The vorticity at which a superconducting disc nucleates in a uniform field

The linearized Ginzburg–Landau operator H = (−i∇ − A)² acts on the continuum disc r < 1, with ∂ψ/∂r = −2ψ at r = 1. The field is B = 4, plus a line of 0.5 flux quanta at the centre, where ψ vanishes, so A_φ = 0.5/r + 2r. Which angular factor e^(imφ) has the lowest level E, and what is E?

Bounds are rounded outwards (lower ones down, upper ones up). Gaps come from the printed numbers.

The enclosed flux is Φ = 0.5 + 2r² quanta, and sector m has the potential (m − Φ)²/r². Since 0.5 ≤ Φ ≤ 2.5, any m < 0 or m > 3 has a higher potential everywhere than the nearer of those two, and can't be lowest. Put x = r² and write the radial function as r^|m − 0.5| f(x). For f > 0 obeying the boundary conditions, a sector's lowest level lies within the range of Hf/f (Barta). When its numerator and denominator are expanded in x^j(1 − x)^(n − j), with n the larger degree, Hf/f is a weighted mean of the ratios of their coefficients. Numerical solutions suggest separating the sectors at 6.

m = 1: Hf = −4x f″ − 6f′ − (2 − 4x)f, with f′(1) = −(5/4)f(1).
  f = 11 − 9x + 2x², f′ = −9 + 4x,
  Hf/f = (32 + 22x − 40x² + 8x³)/(11 − 9x + 2x²).
The ratios are 32/11 ≈ 2.91, 118/24 ≈ 4.92, 100/17 ≈ 5.88, 22/4 ≈ 5.50, all below 6.

m = 0: Hf = −4x f″ − 6f′ + (2 + 4x)f, with f′(1) = −(5/4)f(1).
  f = 10 − 7x + x², f′ = −7 + 2x,
  Hf/f = (62 + 6x − 26x² + 4x³)/(10 − 7x + x²).
The ratios are 62/10 ≈ 6.20, 192/23 ≈ 8.35, 172/17 ≈ 10.12, 46/4 ≈ 11.50, all above 6.

m = 2: Hf = −4x f″ − 10f′ − (6 − 4x)f, with f′(1) = −(7/4)f(1).
  f = 17 − 21x + 10x² − 2x³, f′ = −21 + 20x − 6x²,
  Hf/f = (108 − 86x − 36x² + 52x³ − 8x⁴)/(17 − 21x + 10x² − 2x³).
The ratios are 108/17 ≈ 6.35, 346/47 ≈ 7.36, 354/49 ≈ 7.22, 154/23 ≈ 6.70, 30/4 ≈ 7.50, all above 6.

m = 3: Hf = −4x f″ − 14f′ − (10 − 4x)f, with f′(1) = −(9/4)f(1).
  f = 20 − 23x + 7x², f′ = −23 + 14x,
  Hf/f = (122 + 58x − 162x² + 28x³)/(20 − 23x + 7x²).
The ratios are 122/20 ≈ 6.10, 424/37 ≈ 11.46, 320/21 ≈ 15.24, 46/4 ≈ 11.50, all above 6.

So the ground state has m = 1. Polynomials fitted to flatten Hf/f about the numerical energies, checked exactly, for it and for m = 2, which lies about 2.52 higher:
degree | E ≥ | E ≤ | m = 2 level ≥ | ≤ | E's gap/splitting | seconds
3 | 4.41 | 4.63 | 6.81 | 7.24 | 0.087 | 0.007
4 | 4.522 | 4.539 | 7.030 | 7.067 | 0.0067 | 0.009
6 | 4.531479 | 4.531529 | 7.04847 | 7.04859 | 2.0e-5 | 0.02
8 | 4.531504447 | 4.531504519 | 7.04852662 | 7.04852680 | 2.9e-8 | 0.03

The candidate sectors' lowest levels are about 8.532 (m = 0), 4.532 (m = 1), 7.049 (m = 2) and 11.647 (m = 3).

The lowest sector as B is scaled, with the flux line fixed:
factor | m | lower | upper
0.3 | 1 | 4.2954 | 4.2955
0.55 | 1 | 4.1851 | 4.1852
0.85 | 1 | 4.3416 | 4.3417
1 | 1 | 4.5315 | 4.5316
1.1 | 1 | 4.6969 | 4.6970
So E is lower at factor 0.55 than at 0.3, although the field is stronger.